Replacing the long-range repulsion in an 11-dot piece of the triangular lattice by a short-range lower bound

The dots, with one orbital each, lie on a triangular grid:

   1
 2   3   4   5   6
       7   8   9  10
                11

The 18 nearest-neighbour bonds are 1–2–3–4–5–6, 7–8–9–10–11, 1–3, 3–7, 4–7, 4–8, 5–8, 5–9, 6–9, 6–10 and 9–11. The Hamiltonian is H = −t Σ hᵢⱼ + U Σ nᵢ↑nᵢ↓ + Σ Vᵢⱼnᵢnⱼ, where hᵢⱼ = Σσ (c†ᵢσ cⱼσ + h.c.) hops along a bond. Here t = 1 and U = 8, so energies are in units of t. The last sum has each pair of dots once. At r spacings apart, Vᵢⱼ is 2/r rounded to 0.01.

E₀ is the lowest energy of this finite extended Hubbard model with four electrons. How much of the repulsion can a short-range model keep, while staying below it as an operator?

Bounds are rounded outwards (lower ones down, upper ones up), and the uniform repulsion W is rounded down. Errors come from the printed numbers.

Up to one-body terms the repulsion is ½Σᵢⱼ Vᵢⱼnᵢnⱼ, with Vᵢᵢ = U. Some of its rows are:
dot 1: 8.00, 2.00, 2.00, 1.15, 0.76, 0.55, 1.00, 0.76, 0.58, 0.46, 0.46
dot 2: 2.00, 8.00, 2.00, 1.00, 0.67, 0.50, 1.15, 0.76, 0.55, 0.44, 0.46
dot 3: 2.00, 2.00, 8.00, 2.00, 1.00, 0.67, 2.00, 1.15, 0.76, 0.55, 0.58
dot 4: 1.15, 1.00, 2.00, 8.00, 2.00, 1.00, 2.00, 2.00, 1.15, 0.76, 0.76
dot 5: 0.76, 0.67, 1.00, 2.00, 8.00, 2.00, 1.15, 2.00, 2.00, 1.15, 1.00
dot 6: 0.55, 0.50, 0.67, 1.00, 2.00, 8.00, 0.76, 1.15, 2.00, 2.00, 1.15

Put xᵢ = nᵢ − ρᵢ, with ρ = (0.41, 0.42, 0.41, 0.32, 0.3, 0.36, 0.33, 0.26, 0.43, 0.43, 0.33) rounded from the density of H's numerical ground state and adjusted so that Σxᵢ = 0; all eigenvalues below are on such neutral vectors. If V − W is positive semidefinite on them, dropping ½x·(V − W)x can only lower the energy. This is Onsager's argument, and it leaves the repulsion W and a one-body potential. The simpler model's ground state, tried in the full H, also gives an upper bound. A uniform on-site W can be as large as V's least eigenvalue, 5.238, whose charge pattern is (0.11, 0.13, −0.47, 0.42, −0.22, −0.02, 0.25, −0.45, 0.48, −0.12, −0.11). With W = 5.23, the dropped term's mean in H's numerical ground state is spread over V's eigenvectors as follows.

eigenvalue v | ⟨x²⟩ along it | ½(v − 5.23)⟨x²⟩
5.238 | 0.3290 | 0.001
5.330 | 0.3151 | 0.016
5.621 | 0.3469 | 0.068
5.717 | 0.3408 | 0.083
5.945 | 0.3572 | 0.128
6.212 | 0.3071 | 0.151
6.537 | 0.2725 | 0.178
7.312 | 0.2333 | 0.243
8.670 | 0.1512 | 0.260
11.314 | 0.0621 | 0.189

A small semidefinite program then chooses, for each of two ranges, a W that is positive semidefinite on neutral vectors and makes that mean nearly least, and V − W ⪰ 0 is checked exactly after rounding. The table has each entry where some W isn't 0.

dot or pair | V | W on-site | W up to one bond
1 | 8.00 | 5.90 | 7.48
2 | 8.00 | 5.92 | 7.43
3 | 8.00 | 5.16 | 6.99
4 | 8.00 | 5.20 | 5.78
5 | 8.00 | 5.21 | 6.54
6 | 8.00 | 5.17 | 6.63
7 | 8.00 | 5.46 | 5.97
8 | 8.00 | 5.01 | 6.40
9 | 8.00 | 5.24 | 7.10
10 | 8.00 | 5.54 | 6.77
11 | 8.00 | 5.72 | 6.75
1–2 | 2.00 | 0 | 1.58
1–3 | 2.00 | 0 | 1.36
2–3 | 2.00 | 0 | 1.35
3–4 | 2.00 | 0 | 0.53
3–7 | 2.00 | 0 | 0.59
4–5 | 2.00 | 0 | 0.56
4–7 | 2.00 | 0 | 0.15
4–8 | 2.00 | 0 | 0.49
5–6 | 2.00 | 0 | 0.72
5–8 | 2.00 | 0 | 0.70
5–9 | 2.00 | 0 | 0.91
6–9 | 2.00 | 0 | 0.97
6–10 | 2.00 | 0 | 0.77
7–8 | 2.00 | 0 | 0.58
8–9 | 2.00 | 0 | 0.90
9–10 | 2.00 | 0 | 1.09
9–11 | 2.00 | 0 | 1.09
10–11 | 2.00 | 0 | 0.89

Each interacting model's energy is certified by Cholesky factorization in every spin sector, in about 1.1 s. The best determinant found, which breaks spin symmetry with |n↑ − n↓| up to 0.40, gives −3.622, which is 0.758 above the last row's upper bound. Errors are measured from that bound, as shares of this correlation energy.

W | largest eigenvalue of V − W | dropped term's mean in H's state | Σ⟨nᵢ↑nᵢ↓⟩ in the simpler model | E₀ ≥ | E₀ ≤ | lower bound's error
none (Hartree) | 11.31 | 8.417 | 0.37 | −13.589 | −2.881 | 1215%
uniform on-site | 6.08 | 1.317 | 0.13 | −5.775 | −4.284 | 184%
on-site | 5.82 | 1.065 | 0.12 | −5.524 | −4.282 | 151%
up to one bond | 2.29 | 0.270 | 0.10 | −4.661 | −4.370 | 37%
all of V | 0.00 | 0.000 | 0.10 | −4.381 | −4.380 | –

Cutting V off in the fluctuations x, while keeping the one-body potential, isn't safe. Taking U alone or U and the bonds' Vᵢⱼ as W leaves least eigenvalues of −2.76 and −3.10 in V − W, and gives energies of about −2.015 and −4.186, both above E₀.